Testing a bound from the variance for a linear rotor in an axial field

A linear rotor has H = L² + V with V = −(1/2) cos θ + 4 cos²θ, in units of its rotational constant. E₀ is its lowest energy. The ground state has no node, so work among functions of θ alone. Here ∇²ψ = ψ″ + ψ′ cot θ, with weight sin θ. With c = cos θ ∈ [−1, 1], V = 4c² − c/2. The state ψ = 1 − 2c has mean energy η and variance σ². Let C = η − σ²/2, which is Temple's formula with the free problem's first spacing. Prove or refute the claim E₀ ≥ C.

Bounds are rounded outwards (lower ones down, upper ones up), energy variances are rounded up, and in the proof C is rounded towards E₀. Gaps and percentages come from the rounded numbers as printed.

For ψ = 1 − 2c, (H − 3)ψ = −8c³ + 5c² + 3c/2 − 3. Averaging over the normalized measure, ⟨cⁿ⁺²⟩/⟨cⁿ⟩ = (n + 1)/(n + 3) and odd moments vanish, so ⟨c²⟩ = 1/3, ⟨c⁴⟩ = 1/5 and ⟨c⁶⟩ = 1/7. Then
  ‖ψ‖² = ⟨4c² − 4c + 1⟩ = 4/3 + 1 = 7/3
  (ψ, (H − 3)ψ) = ⟨16c⁴ − 18c³ + 2c² + 15c/2 − 3⟩ = 16/5 + 2/3 − 3 = 13/15
  ‖(H − 3)ψ‖² = ⟨64c⁶ − 80c⁵ + c⁴ + 63c³ − 111c²/4 − 9c + 9⟩ = 64/7 + 1/5 − 37/4 + 9 = 1273/140
so η = 3 + (13/15)/(7/3) = 118/35 and σ² = (1273/140)/(7/3) − (13/35)² < 3.76. Exactly, σ² = 18419/4900, so C = 118/35 − (18419/4900)/2 = 14621/9800 > 1.49. Temple's inequality would need a proof that the rest of the spectrum in this sector lies above 118/35 + 2 = 188/35.

Take ψ = 1 + c/4, so that ψ′ = −(1/4) sin θ. Averaging over the normalized measure, ⟨cⁿ⁺²⟩/⟨cⁿ⟩ = (n + 1)/(n + 3) and odd moments vanish, so ⟨c²⟩ = 1/3 and ⟨c⁴⟩ = 1/5. Then
  norm = ⟨c²/16 + c/2 + 1⟩ = 1/48 + 1 = 49/48
  kinetic = ⟨−c²/16 + 1/16⟩ = −1/48 + 1/16 = 1/24
  potential = ⟨c⁴/4 + 63c³/32 + 15c²/4 − c/2⟩ = 1/20 + 5/4 = 13/10
and E₀ ≤ (1/24 + 13/10)/(49/48) = 46/35 < 1.32. That is less than C, so the claim is false.

A valid lower bound. For real W(θ), integrating ‖ψ′ + Wψ‖² by parts gives H = A†A + U, with A = d/dθ + W and U = V + div W − W², where div W = W′ + W cot θ. As A†A ≥ 0, E₀ ≥ inf U, and a number lies under U if the difference can be written with no negative term. With W = (bc + a) sin θ, U = b²c⁴ + 2abc³ + (a² − b² + 3b + 4)c² + (−2ab + 2a − 1/2)c − a² − b, and inf U is largest near a = 0.134 and b = −1.10. For W = (1/8 − 11c/10) sin θ,
  div W = −33c²/10 + c/4 + 11/10 and W² = −121c⁴/100 + 11c³/40 + 1911c²/1600 − 11c/40 + 1/64
  U = 121c⁴/100 − 11c³/40 − 791c²/1600 + c/40 + 347/320
  U − 1 = (121/100)(c² − 5c/44 − 1/4)² + (7/128)(c − 2/5)² + 129c²/3200 ≥ 0
so E₀ ≥ 1.

So 1.00 ≤ E₀ ≤ 1.32, a gap of 29% of the zero-point energy (1.12). Numerically (uncertified) E₀ ≈ 1.109. On the same scale the lower bound misses it by 9.7%, and the upper by 19%. C ≈ 1.492 lies above the numerical E₀ by 34% of that scale. The next level in this sector is near 4.29, against η ≈ 3.37.